Random pinning in a harmonic hyperkagome lattice: the zero-point energy

Atoms of mass 1 on the infinite hyperkagome lattice (corner-sharing triangles in three dimensions) have one displacement x each. A site has 4 neighbours. A bond costs ½K(x_i − x_j)², with K = 1, and each site has a tether ½x². Independently, with probability 2/3, each tether has its stiffness multiplied by 4.
Bound the quantum ground-state energy per atom, e, with ħ = 1.

Bounds and ranges, including those in percent, are rounded outwards (lower ends down, upper ends up). Gaps and other percentages come from the printed bounds.

Let ξ = 1 or 4 be the factor on a tether's stiffness, so that ξ_k = ⟨ξᵏ⟩ = 3, 11, 43, 171. With D the force-constant matrix in mass-weighted coordinates, e = ½ tr √D per atom. This is 1.090079 to 1.090080 if every ξ = 1, and 1.401984 to 1.401985 if every ξ = 4. It is jointly concave in the ξ's and, as a trace norm, jointly convex in their square roots. By Jensen's inequality, the uniform crystal with ξ = 3 gives e ≤ 1.3076, and that with ξ = 25/9 = ⟨√ξ⟩² gives e ≥ 1.2855. Raising one ξ lowers D^(−1/2), and with it the slope of e in any other, so e is also concave in the probability. Two pure domains thus give e ≥ 1/3 × 1.090079 + 2/3 × 1.401984 ≥ 1.2980.

At most μ₀ = 1 mode per atom can have ω > 0. The moments μ_k = tr Dᵏ per atom are sums over closed walks on the atoms. Staying has the weight (4 + ξ)/m, and stepping along a bond −K/m. Using one tether j times brings a factor ξ_j:
μ₁ = 4 + ξ₁ = 7
μ₂ = 20 + 8ξ₁ + ξ₂ = 55
μ₃ = 108 + 60ξ₁ + 12ξ₂ + ξ₃ = 463
μ₄ = 604 + 432ξ₁ + 112ξ₂ + 8ξ₁² + 16ξ₃ + ξ₄ = 4063

Now 2e sums ω over the modes, and μ_k sums ω²ᵏ. By Hölder's inequality, e ≤ ½√(μ₀μ₁) ≤ 1.3229 and e ≥ ½√(μ₁³/μ₂) ≥ 1.2486. Polynomials that are nonnegative for ω ≥ 0 and have no odd power beyond ω, summed over the modes, do better:
(ω − 2)²(ω − 3)²(ω² + 10ω + 31) = ω⁶ − 32ω⁴ + 583ω² − 1500ω + 1116 ≥ 0, so 3000e ≤ 1116μ₀ + 583μ₁ − 32μ₂ + μ₃, or e ≤ 1.3000.
ω(ω − 2)²(ω − 3)²(31ω³ + 310ω² + 1111ω + 1500) = 31ω⁸ − 842ω⁶ + 8623ω⁴ − 50004ω² + 54000ω ≥ 0, so 108000e ≥ 50004μ₁ − 8623μ₂ + 842μ₃ − 31μ₄, or e ≥ 1.2931.

Such polynomials with n double roots need the moments up to μ_2n, and the best roots are Gauss nodes. The moments are exact, from an expansion in the fluctuations of ξ with the listed number of terms.
n | μ_2n/μ_(2n−1) | terms | e ≥ | e ≤ | gap/upper bound | seconds from n − 1 to n
2 | 8.78 | 22 | 1.2939 | 1.3000 | 0.47% | 0.003
3 | 9.17 | 74 | 1.29843 | 1.29911 | 0.052% | 0.005
4 | 9.38 | 238 | 1.298954 | 1.299041 | 0.0067% | 0.005
5 | 9.50 | 738 | 1.299022 | 1.299035 | 0.0010% | 0.009
6 | 9.58 | 2242 | 1.299031 | 1.299034 | 0.00023% | 0.02
In all, 1.299031 ≤ e ≤ 1.299034.

The random mixture lies 0.078% to 0.079% above two pure domains. At other probabilities, with n = 11:
probability | μ₁ | μ₂ | e ≥ | e ≤ | excess over domains
0.1 | 5.3 | 32.9 | 1.121719 | 1.121720 | 0.039% to 0.041%
0.25 | 5.75 | 38.75 | 1.168969 | 1.168970 | 0.078% to 0.079%
0.5 | 6.5 | 48.5 | 1.247204 | 1.247205 | 0.094% to 0.095%
0.75 | 7.25 | 58.25 | 1.324856 | 1.324857 | 0.063% to 0.065%
0.9 | 7.7 | 64.1 | 1.371192 | 1.371193 | 0.028% to 0.030%